Order of two Bloch levels at K in a hexagonal lattice with space group P6̄m2

A particle in the infinite continuum has H = −∇² + V, with

V = −0.05 C₁ − 0.05 C₂ − 0.05 C₃
C₁ = cos z
C₂ = sin x − sin y − sin(x − y)
C₃ = [sin x − sin y − sin(x − y)] cos z

The coordinates are the phases bᵢ·r of the cell's reciprocal basis, so ∇² = ∂x² + ∂x∂y + ∂y² + 0.25∂z², with energies in units of ħ²b₁²/2m. Reciprocal vectors G = (h, j, l) have integer entries, and |G|² = h² + hj + j² + 0.25l².

At Bloch vectors ±k, with k = (1/3, 1/3, 0), sector A is odd under (x, y, z) → (−y, −x, z), (x, y, −z) and (−x + y, y, z). Sector B is even under (−x + y, y, z) and (−x + y, −x, −z). Bound their lowest levels, E_A and E_B, and Δ = E_B − E_A.

Bounds and percentage ranges are rounded outwards (lower limits down, upper ones up), and each term in a sum's upper bound is rounded up. Percentages, and bounds on Δ for this V, come from the printed numbers.

Term by term V ≥ −(0.05×1 + 0.05×3 + 0.05×3) = −0.35, and subdividing the cell proves V ≥ v = −0.31.

Sector A has symmetrized waves of kinetic energy 7/12, 4/3, 19/12, …, of which four are needed.

function | kinetic energy t | mean square
f₁ = [sin(2x/3 − y/3) − sin(x/3 − 2y/3) − sin(x/3 + y/3)] sin z | 7/12 | 3/4
f₂ = [sin(2x/3 − y/3) − sin(x/3 − 2y/3) − sin(x/3 + y/3)] sin 2z | 4/3 | 3/4
f₃ = [cos(5x/3 − 4y/3) − cos(5x/3 − y/3) − cos(4x/3 − 5y/3) + cos(4x/3 + y/3) + cos(x/3 − 5y/3) − cos(x/3 + 4y/3)] sin z | 31/12 | 3/2
f₄ = [cos(5x/3 − 4y/3) − cos(5x/3 − y/3) − cos(4x/3 − 5y/3) + cos(4x/3 + y/3) + cos(x/3 − 5y/3) − cos(x/3 + 4y/3)] sin 2z | 10/3 | 3/2

C₁f₁ = (1/2) f₂
C₂f₁ = (1/2) f₃
C₃f₁ = (1/4) f₄
Vf₁ = −0.025 f₂ − 0.025 f₃ − 0.0125 f₄

So f₁ has energy θ = 7/12, and squared couplings (after normalization) w₂ = 0.025² = 0.000625, w₃ = 0.025²×2 = 0.00125 and w₄ = 0.0125²×2 = 0.0003125. W = V − v is nonnegative with mean 0.31 in f₁, so Cauchy–Schwarz gives W ≥ |Wf₁⟩⟨Wf₁|/⟨f₁, Wf₁⟩ (Aronszajn). This rank-one term lifts the lowest level of −∇² + v from 41/150 to at least E, for any E between that and the next level, 307/300, at which Σ w/(t + v − E) ≤ 0.31²/(E − 41/150) − 0.31. At E = 0.581 the left side is 0.000625/(1327/3000) + 0.00125/(5077/3000) + 0.0003125/(7327/3000) ≤ 0.00142 + 0.00074 + 0.00013 = 0.00229 and the right is at least 0.00235, so E_A ≥ 0.581. V averages 0 in f₂, so f₁ + u f₂ has energy (7/12 − 0.05 u + (4/3) u²)/(1 + u²), and u = 0.033 gives E_A ≤ 0.5826.

Sector B starts at t = 1/3, 7/12, 4/3, …, of which four are needed.

function | t | mean square
g₁ = cos(2x/3 − y/3) + cos(x/3 − 2y/3) + cos(x/3 + y/3) | 1/3 | 3/2
g₂ = [cos(2x/3 − y/3) + cos(x/3 − 2y/3) + cos(x/3 + y/3)] cos z | 7/12 | 3/4
g₃ = sin(5x/3 − 4y/3) − sin(5x/3 − y/3) + sin(4x/3 − 5y/3) − sin(4x/3 + y/3) − sin(x/3 − 5y/3) + sin(x/3 + 4y/3) | 7/3 | 3
g₄ = [sin(5x/3 − 4y/3) − sin(5x/3 − y/3) + sin(4x/3 − 5y/3) − sin(4x/3 + y/3) − sin(x/3 − 5y/3) + sin(x/3 + 4y/3)] cos z | 31/12 | 3/2

C₁g₁ = g₂
C₂g₁ = −(1/2) g₃
C₃g₁ = −(1/2) g₄
Vg₁ = −0.05 g₂ + 0.025 g₃ + 0.025 g₄

Here θ = 1/3, and w₂ = 0.05²/2 = 0.00125, w₃ = 0.025²×2 = 0.00125 and w₄ = 0.025² = 0.000625. Now W has mean 0.31, and E = 0.26 lies between 7/300 and 41/150. The sum is 0.00125/(1/75) + 0.00125/(529/300) + 0.000625/(151/75) ≤ 0.0938 + 0.0008 + 0.0004 = 0.0950, against 0.31²/(71/300) − 0.31 ≥ 0.096, so E_B ≥ 0.26. V averages 0 in g₂, so g₁ + u g₂ has energy (1/3 − 0.05 u + (7/24) u²)/(1 + 0.5 u²), and u = 0.2 gives E_B ≤ 0.329.

So far −0.3226 ≤ Δ ≤ −0.252, which already puts B lower. Now let P project on a sector's n functions of least kinetic energy, listed above or not. Ritz's upper bound ignores the rest. Schur's lower bound keeps the couplings to them, but lowers V to −0.31 among them. Aronszajn's lowers W = V + 0.31 ≥ 0 to WP(PWP)⁻¹PW, and also bounds the second level, which Temple's inequality needs.

sector | n | Ritz (upper) | Schur | Aronszajn | Temple | (upper − best lower)/splitting | time
A | 1 | 0.5834 | 0.5810 | 0.5810 | 0.5783 | 0.94% | 4 ms
A | 3 | 0.58251 | 0.58159 | 0.58159 | 0.58030 | 0.36% | 4 ms
A | 7 | 0.58186 | 0.58170 | 0.58170 | 0.58135 | 0.063% | 4 ms
A | 18 | 0.58171877 | 0.58171849 | 0.58171849 | 0.58171689 | 0.00011% | 5 ms
B | 1 | 0.334 | 0.256 | 0.260 | 0.139 | 29% | 4 ms
B | 4 | 0.3285 | 0.3270 | 0.3270 | 0.3192 | 0.59% | 4 ms
B | 11 | 0.3272665 | 0.3272622 | 0.3272623 | 0.3272162 | 0.0017% | 5 ms

Hence −0.25445647 ≤ Δ ≤ −0.25445199, and B is lower. Among all the levels at this k (uncertified), E_A is band 6 and E_B is band 2.

First-order perturbation theory gives Δ = −0.25. Second order gives 7/12 − 0.000625/0.75 − 0.00125/2 − 0.0003125/2.75 ≈ 0.581761 for A, which is provably too high, by about 0.017% of |Δ|. For B it gives 1/3 − 0.00125/0.25 − 0.00125/2 − 0.000625/2.25 ≈ 0.327431, which is provably too high, by 0.064% to 0.067% of |Δ|.

By Hellmann–Feynman, ⟨C⟩ is a level's slope in that term's amplitude. Every term has mean 0 in f₁ and g₁. The means in the converged states are uncertified, and the last column is proved.

term | mean in state A | in state B | Δ without the term
C₁ | 0.03 | 0.20 | [−0.251, −0.250]
C₂ | 0.03 | 0.03 | [−0.255, −0.254]
C₃ | 0.01 | 0.02 | [−0.255, −0.254]